Bottom of the lowest band, from local energies, in a tetragonal lattice with space group P4bm

A particle in the infinite continuum has H = −∇² + V, where

V = 0.8 C₁ − 0.8 C₂ − 0.8 C₃
C₁ = cos z
C₂ = sin z
C₃ = sin 2x sin y sin z − sin x sin 2y sin z

The coordinates are the phases bᵢ·r of the cell's reciprocal basis, so ∇² = ∂x² + ∂y² + 1.5∂z², with energies in units of ħ²b₁²/2m. Reciprocal vectors G = (h, j, l) have integer entries, and |G|² = h² + j² + 1.5l². Bound the least energy E₀, which is measured from V's mean.

Bounds are rounded outwards (lower ones down, upper ones up). Percentages come from the printed numbers.

Term by term V ≥ −(0.8×1 + 0.8×1 + 0.8×2) = −3.2, and subdividing the cell proves V ≥ v = −2.19. To improve on E₀ ≥ −2.19, write H = (∇ + ∇S)†·(∇ + ∇S) + ε, with S real and periodic. Here ε = V + ∇²S − |∇S|² is the local energy of exp(−S). The first term is nonnegative and annihilates exp(−S), so min ε ≤ E₀ ≤ max ε (Barta).

Build S from C₁, C₂ and C₃. Each symmetrized wave C below has −∇²C = tC, so its coefficient in ∇Cᵢ·∇Cⱼ is that in CᵢCⱼ times (tᵢ + tⱼ − t)/2.

wave | t | size at most
C₁ | 1.5 | 1
C₂ | 1.5 | 1
C₃ | 6.5 | 2
C₄ = cos x cos y | 2 | 1
C₅ = cos 2x + cos 2y | 4 | 2
C₆ = sin 2x sin y − sin x sin 2y | 5 | 2
C₇ = cos 2z | 6 | 1
C₈ = sin 2z | 6 | 1
C₉ = cos x cos y cos 2z | 8 | 1
C₁₀ = cos 3x cos y + cos x cos 3y | 10 | 2
C₁₁ = cos 2x cos 2z + cos 2y cos 2z | 10 | 2
C₁₂ = sin 2x sin y cos 2z − sin x sin 2y cos 2z | 11 | 2
C₁₃ = sin 2x sin y sin 2z − sin x sin 2y sin 2z | 11 | 2
C₁₄ = cos 4x + cos 4y | 16 | 2
C₁₅ = cos 3x cos y cos 2z + cos x cos 3y cos 2z | 16 | 2
C₁₆ = cos 3x cos 3y | 18 | 1
C₁₇ = cos 4x cos 2y + cos 2x cos 4y | 20 | 2
C₁₈ = cos 4x cos 2z + cos 4y cos 2z | 22 | 2
C₁₉ = cos 3x cos 3y cos 2z | 24 | 1
C₂₀ = cos 4x cos 2y cos 2z + cos 2x cos 4y cos 2z | 26 | 2

C₁² = 1/2 + (1/2) C₇, so |∇C₁|² = 3/4 − (3/4) C₇
C₁C₂ = (1/2) C₈, so ∇C₁·∇C₂ = −(3/4) C₈
C₁C₃ = (1/2) C₁₃, so ∇C₁·∇C₃ = −(3/4) C₁₃
C₂² = 1/2 − (1/2) C₇, so |∇C₂|² = 3/4 + (3/4) C₇
C₂C₃ = (1/2) C₆ − (1/2) C₁₂, so ∇C₂·∇C₃ = (3/4) C₆ + (3/4) C₁₂
C₃² = 1/4 − (1/4) C₄ − (1/8) C₅ − (1/4) C₇ + (1/4) C₉ + (1/4) C₁₀ + (1/8) C₁₁ − (1/8) C₁₄ − (1/4) C₁₅ − (1/4) C₁₆ + (1/8) C₁₇ + (1/8) C₁₈ + (1/4) C₁₉ − (1/8) C₂₀, so |∇C₃|² = 13/8 − (11/8) C₄ − (9/16) C₅ − (7/8) C₇ + (5/8) C₉ + (3/8) C₁₀ + (3/16) C₁₁ + (3/16) C₁₄ + (3/8) C₁₅ + (5/8) C₁₆ − (7/16) C₁₇ − (9/16) C₁₈ − (11/8) C₁₉ + (13/16) C₂₀

For S = s₁C₁ + s₂C₂ + s₃C₃, ε has mean −0.75 s₁² − 0.75 s₂² − 1.625 s₃², and its terms include C₁ times 0.8 − 1.5 s₁, C₂ times −0.8 − 1.5 s₂ and C₃ times −0.8 − 6.5 s₃.

The coefficients 8/15, −8/15 and −8/65 would make ∇²S cancel V. Tuned for a term-by-term estimate, S = 0.31 C₁ − 0.33 C₂ − 0.12 C₃ gives
ε = −0.17715 + 0.335 C₁ − 0.305 C₂ − 0.02 C₃ + 0.0198 C₄ + 0.0081 C₅ − 0.0594 C₆ + 0.003 C₇ − 0.15345 C₈ − 0.009 C₉ − 0.0054 C₁₀ − 0.0027 C₁₁ − 0.0594 C₁₂ − 0.0558 C₁₃ − 0.0027 C₁₄ − 0.0054 C₁₅ − 0.009 C₁₆ + 0.0063 C₁₇ + 0.0081 C₁₈ + 0.0198 C₁₉ − 0.0117 C₂₀.
The waves add up to at most 1.3441 in size, so E₀ ≥ −1.522.

Tuned for the true minimum, S = 0.33 C₁ − 0.29 C₂ − 0.12 C₃ gives
ε = −0.16815 + 0.305 C₁ − 0.365 C₂ − 0.02 C₃ + 0.0198 C₄ + 0.0081 C₅ − 0.0522 C₆ + 0.0312 C₇ − 0.14355 C₈ − 0.009 C₉ − 0.0054 C₁₀ − 0.0027 C₁₁ − 0.0522 C₁₂ − 0.0594 C₁₃ − 0.0027 C₁₄ − 0.0054 C₁₅ − 0.009 C₁₆ + 0.0063 C₁₇ + 0.0081 C₁₈ + 0.0198 C₁₉ − 0.0117 C₂₀.
At (π/2, π/2, π/2), ε ≈ −0.644, and subdivision proves −0.647 ≤ ε ≤ 0.50 everywhere.

Since min ε is concave in S, it can be maximized numerically, and then proved by subdivision. The listed waves join S in order of their terms' sizes in the last ε above. The shortfall is measured from the upper end of −0.38037 ≤ E₀ ≤ −0.38036, which Ritz's method and a Schur complement give in 531 fully symmetric functions (the ground state is positive, so it has that symmetry).

waves in S | rounded coefficients of C₁, C₂, C₃ | E₀ ≥ | relative shortfall | time
C₁, C₂ and C₃ | 0.33, −0.29, −0.12 | −0.643 | 69% | 89 ms
+ C₈, C₁₃ | 0.41, −0.38, −0.12 | −0.566 | 49% | 0.1 s
+ C₆, C₇, C₁₂ | 0.41, −0.44, −0.12 | −0.463 | 22% | 0.3 s
+ C₄, C₅, C₁₈, C₁₉, C₂₀ | 0.41, −0.43, −0.12 | −0.443 | 16% | 4.4 s
+ C₉, C₁₀, C₁₁, C₁₄, C₁₅, C₁₆, C₁₇ | 0.42, −0.43, −0.12 | −0.424 | 11% | 0.9 s
+ 20 more from the previous row's ε | 0.45, −0.46, −0.12 | −0.396 | 4.1% | 1.5 s

Second-order perturbation theory gives −0.8²×(1/2)/1.5 − 0.8²×(1/2)/1.5 − 0.8²×(1/4)/6.5 ≈ −0.4513, which is provably too low, by about 19% of |E₀|.

Scale V by λ, and compare the first row's bound and relative shortfall with those of the Schur complement on the 14 functions of least t, which lowers λV among the rest to a floor proved afresh for each λ. Barta's bounds use the unrounded coefficients.

λ | E₀ at most | floor of λV | rounded coefficients in S | Barta | Schur
0.25 | −0.02780924 | −0.546 | 0.12, −0.11, −0.031 | −0.0648 (133%) | −0.02780987 (0.0023%)
1 | −0.38036 | −2.19 | 0.33, −0.29, −0.12 | −0.643 (69%) | −0.38082 (0.12%)
4 | −3.25 | −8.74 | 0.69, −0.62, −0.37 | −4.42 (36%) | −3.48 (7.1%)
16 | −21.5 | −35 | 1.3, −1.2, −0.94 | −24.4 (13%) | −31.6 (47%)

Barta's bound is the higher only at λ = 16.